Temple and Schur bounds for Mn₂Cr as a triangle

Sites 1, 2 are Mn²⁺ (s = 5/2); site 3 is Cr³⁺ (s = 3/2). H = Σ J Sᵢ·Sⱼ over 3 bonds (model values, cm⁻¹):
J = 12 on 1–3
J = 8 on 2–3
J = 3 on 1–2
Bound E(S), the lowest energy of total spin S, and find the ground state's spin.

Bounds are rounded outwards (lower ones down, upper ones up), and the squared elements w and the terms of Schur's sum are rounded up. Errors and differences come from the printed numbers.

With S(…) summing spins, H is H₀ = 3 S₁·S₂ + 8 S(1,2)·S₃ plus V = 4 S₁·S₃. If S(1,2) has spin a, H₀ has Kambe's levels ε = −2.5 a(a+1) + 4 S(S+1) − 41.25. Also 4 S₁·S₃ ≥ −4×(3/2)×(5/2 + 1) = −21.

By Weyl, a sector's nth level is at least its nth ε − 21; ρ is this bound for n = 2. Its first Kambe state has ⟨H⟩ = η ≥ E, where each bond of V adds J × projection factors × the dot product of the groups it joins. V's squared elements w to other states follow from 6j symbols, and only nonzero ones are listed. Temple gives E ≥ η − Σw/(ρ − η) if η < ρ. The Schur complement gives E ≥ L if L < ρ and Σ w/(ε − 21 − L) ≤ η − L.

S = 5/2, 4 multiplets: a = 4 at ε = −56.25, 3 at −36.25, 2 at −21.25, 1 at −11.25.
  η = −56.25 + 4×(1/2)×(−15/2) = −71.25, and ρ = −57.25.
  To a = 3 at −36.25: w = 4²×75/28 < 42.86
  Temple: E ≥ −71.25 − 42.86/14 ≥ −74.32.
  Schur: L = −73.84 works, as 42.86/16.59 ≤ 2.584 ≤ 2.59.

S = 7/2, 4 multiplets: a = 5 at ε = −53.25, 4 at −28.25, 3 at −8.25, 2 at 6.75.
  η = −53.25 + 4×(1/2)×(−9) = −71.25, and ρ = −49.25.
  To a = 4 at −28.25: w = 4²×77/48 < 25.67
  Temple: E ≥ −71.25 − 25.67/22 ≥ −72.42.
  Schur: L = −72.37 works, as 25.67/23.12 ≤ 1.111 ≤ 1.12.

S = 3/2, 4 multiplets: a = 3 at ε = −56.25, 2 at −41.25, 1 at −31.25, 0 at −26.25.
  η = −56.25 + 4×(1/2)×(−6) = −68.25, and ρ = −62.25.
  To a = 2 at −41.25: w = 4²×243/80 = 48.6
  Temple: E ≥ −68.25 − 48.6/6 ≥ −76.35.
  Schur: L = −72.84 works, as 48.6/10.59 ≤ 4.59 ≤ 4.59.

S = 1/2, 2 multiplets: a = 2 at ε = −53.25, 1 at −43.25.
  η = −53.25 + 4×(1/2)×(−9/2) = −62.25, and ρ = −64.25.
  To a = 1 at −43.25: w = 4²×2 = 32
  Temple fails, as η ≥ ρ.
  Schur: L = −69 works, as 32/4.75 ≤ 6.737 ≤ 6.75.

Diagonalization certifies −72.8073 ≤ E(5/2) ≤ −72.8072. Errors from that upper end, relative to η − E ≈ −71.25 + 72.8072 = 1.5572, with Schur and Ritz keeping the lowest Kambe states exactly:
  Weyl: ≥ −77.25 (285%)
  Temple: ≥ −74.32 (97.1%)
  1 state: ≥ −73.84 (66%), ≤ −71.25 (100%)
  2 states: ≥ −72.874 (4.3%), ≤ −72.70 (6.9%)
  3 states: ≥ −72.8102 (0.19%), ≤ −72.8028 (0.28%)
Second-order perturbation theory, −71.25 − 42.86/20 ≈ −73.39, is too low by 37% of η − E.

For other spins Weyl gives E(9/2) ≥ −38.25 from a = 5, E(11/2) ≥ 5.75 from a = 5, E(13/2) ≥ 57.75 from a = 5. That leaves S = 3/2 and 5/2 open. With every sector diagonalized, E(5/2) ≤ −72.8072 and any other spin has E ≥ −71.994, so 5/2 is lowest, by at least 0.8132 cm⁻¹.